Weighted clusters for the spin-1 bilinear-biquadratic model on the face-centred cubic lattice, b = −2

Spins 1 sit on the infinite face-centred cubic lattice. Its 3D cell has one site (A), and A(1,0,0) is A shifted by (1,0,0) cells. Each cell's six bonds are equivalent, with J = 1: A–A(1,0,0), A–A(0,1,0), A–A(0,0,1), A–A(1,−1,0), A–A(1,0,1), A–A(0,1,1).
H = Σ J [Sᵢ·Sⱼ + b (Sᵢ·Sⱼ)²] counts each bond once, with b = −2 and ħ = 1. Bound the ground-state energy per site, e.

Bounds are rounded outwards (lower ones down, upper ones up), and a tiny safety margin can shift even round values. Gaps and percentages come from the printed numbers.

Let c be the mean of ⟨S·S⟩ over the bonds and q that of ⟨(S·S)²⟩ over the bonds. Then e = 6c − 12q. One bond has S·S = −2, −1, 1 at total spin 0, 1, 2, with levels −10, −3, −1. Term by term, e ≥ −6 × 10 = −60.0000.

Any state bounds e from above. These repeat a unit along the given cell vectors, perhaps with commuting or disjoint gates on top, so that interval arithmetic can evaluate them on the infinite lattice.
optimized unit | repeated by | e ≤
one unentangled spin | (1,0,0) (0,1,0) (0,0,1) | −24 + 10⁻⁶
one 10-site cluster | (2,−1,−1) (1,0,2) (0,2,0) | −24.9338
one 10-site cluster joined by three 3-site gates | (2,−1,−1) (1,0,2) (0,2,0) | −25.3261

For Anderson's cluster bound, spread one cell's total couplings, 6 for c and −12 for q, over the matching terms in a cluster, to make an operator W. Averaged over its symmetry copies, ⟨W⟩ = e in the ground state, so e ≥ λ for its lowest eigenvalue λ. The weights can be tuned, and other terms added with weights that cancel over equivalent places, since neither changes that average. These are six of 37 clusters tried with tuned weights, each the best trade-off of bound and simplicity in its size range, except III, picked as a weaker contrast:
I, a triangle: A, A(1,0,0), A(0,0,−1)
II, a triangle with two of its 22 neighbours: A, A(1,0,0), A(0,0,−1), A(0,1,0), A(0,−1,−1)
III, a square with two of its 26 neighbours: A, A(1,0,0), A(1,1,1), A(0,1,1), A(0,1,0), A(1,0,1)
IV, a triangle with one of its 22 neighbours and three further sites: A, A(1,0,0), A(0,0,−1), A(0,1,0), A(0,2,0), A(−1,2,0), A(0,2,1)
V, A with seven of its twelve neighbours: A, A(−1,0,0), A(0,1,1), A(0,−1,−1), A(0,−1,0), A(0,0,1), A(−1,1,0), A(−1,0,−1)
VI, a tetrahedron with six of its 24 neighbours: A, A(1,0,0), A(0,1,0), A(0,0,−1), A(1,1,0), A(1,−1,0), A(1,0,1), A(1,0,−1), A(1,1,1), A(1,−1,−1)

The table has certified lower bounds on e, with the number of free weights in brackets. The gap is from a row's best bound to the best trial state's energy, relative to 9.3261, that state's depth below the infinite-temperature energy −16.
cluster | sites | bonds | equal weights | tuned weights | added pair terms | added four-site terms | gap | seconds
I | 3 | 3 | −36.0001 | none free | none free | not run | 114% | <0.1
II | 5 | 8 | −33.0311 | −31.7838 (8) | none free | −31.7833 (9) | 69% | 0.2
III | 6 | 12 | −32.6707 | none free | none free | none free | 79% | 0.2
IV | 7 | 12 | −32.4032 | −29.9551 (2) | none free | none free | 50% | 0.5
V | 8 | 17 | −31.7859 | −29.1591 (10) | −29.1511 (14) | −29.1491 (36) | 41% | 8
VI | 10 | 24 | −30.5525 | −28.0001 (10) | −28.0001 (12) | not run | 29% | 59
On VI, tuned weights close 49% of the gap from −30.5525 and added pair terms none. The 5 sites of II beat the 6 of III by 0.8874.

Number the sites of VI from 1 to 10. Each row's terms share its weight evenly.
for | terms | equal weight | mean in a ground state of that W | tuned weight
c | 1–2, 2–3, 2–4 | 0.75 | −0.241 | 0
c | 1–3, 1–4, 3–4 | 0.75 | −0.490 | 0.06
c | 1–6, 1–7, 3–5, 3–9, 4–8, 4–10 | 1.5 | −0.504 | 3.92
c | 2–5, 2–6, 2–7, 2–8, 2–9, 2–10 | 1.5 | −0.213 | 0
c | 5–8, 6–10, 7–9 | 0.75 | −0.924 | 0
c | 5–9, 6–7, 8–10 | 0.75 | −0.553 | 2.02
q | 1–2, 2–3, 2–4 | −1.5 | 2.169 | −6
q | 1–3, 1–4, 3–4 | −1.5 | 2.342 | 0.06
q | 1–6, 1–7, 3–5, 3–9, 4–8, 4–10 | −3 | 2.353 | 3.92
q | 2–5, 2–6, 2–7, 2–8, 2–9, 2–10 | −3 | 2.104 | −12
q | 5–8, 6–10, 7–9 | −1.5 | 2.747 | 0
q | 5–9, 6–7, 8–10 | −1.5 | 2.376 | 2.02
Equal weights let q be 2.104 on 2–5 but 2.747 on the equivalent 5–8. Tuning gives these two terms the weights −2.0 and 0, and both means become 2.222 in a mixture of the tuned W's lowest states. For total Sᶻ = 3, 4, 5, 6, 7, W's lowest levels are −28.0008, −28.0008, −28.0008, −28.0004, −28.0004, and no other sector goes below the least of them. With these rounded weights, interval Cholesky factorization proves W ≥ −28.0009, so e ≥ −28.0009. The table's −28.0001 comes from a separate certificate, with the weights tuned to seven decimals.

The best lower bound is the table's entry for VI with tuned weights, whose certificate isn't printed. So −28.0001 ≤ e ≤ −25.3261, which is 1.3261 to 4.0001 below the unentangled state's −24.
uncertified mean | optimum of cluster VI | best trial state | difference × coefficient in e
c | −0.2223 | −0.1242 | 0.5886
q | 2.2222 | 2.0484 | 2.0856
The last column adds up to 2.6742, which differs from cluster VI's gap of 2.6740 owing to rounding.

Retuning cluster V, without added terms, at other values of b gives these bounds, beside its uncertified means:
b | e ≥ | c | q
−3.5 | −49.7143 | −0.29 | 2.29
−3 | −42.8572 | −0.29 | 2.29
−2.5 | −36.0001 | −0.29 | 2.29
−1.5 | −22.3625 | −0.34 | 2.26
−1 | −15.6389 | −0.39 | 2.22
0 | −3.2444 | −0.54 | 1.64
Used as a trial state at another b, the original ground state has energy e + (6q)(b + 2), which can't be below that row's bound. Since e ≤ −25.3261, b = 0 gives q ≥ (−3.2444 + 25.3261)/12 ≥ 1.840 and b = −3.5 gives q ≤ (−49.7143 + 25.3261)/(−9) ≤ 2.710.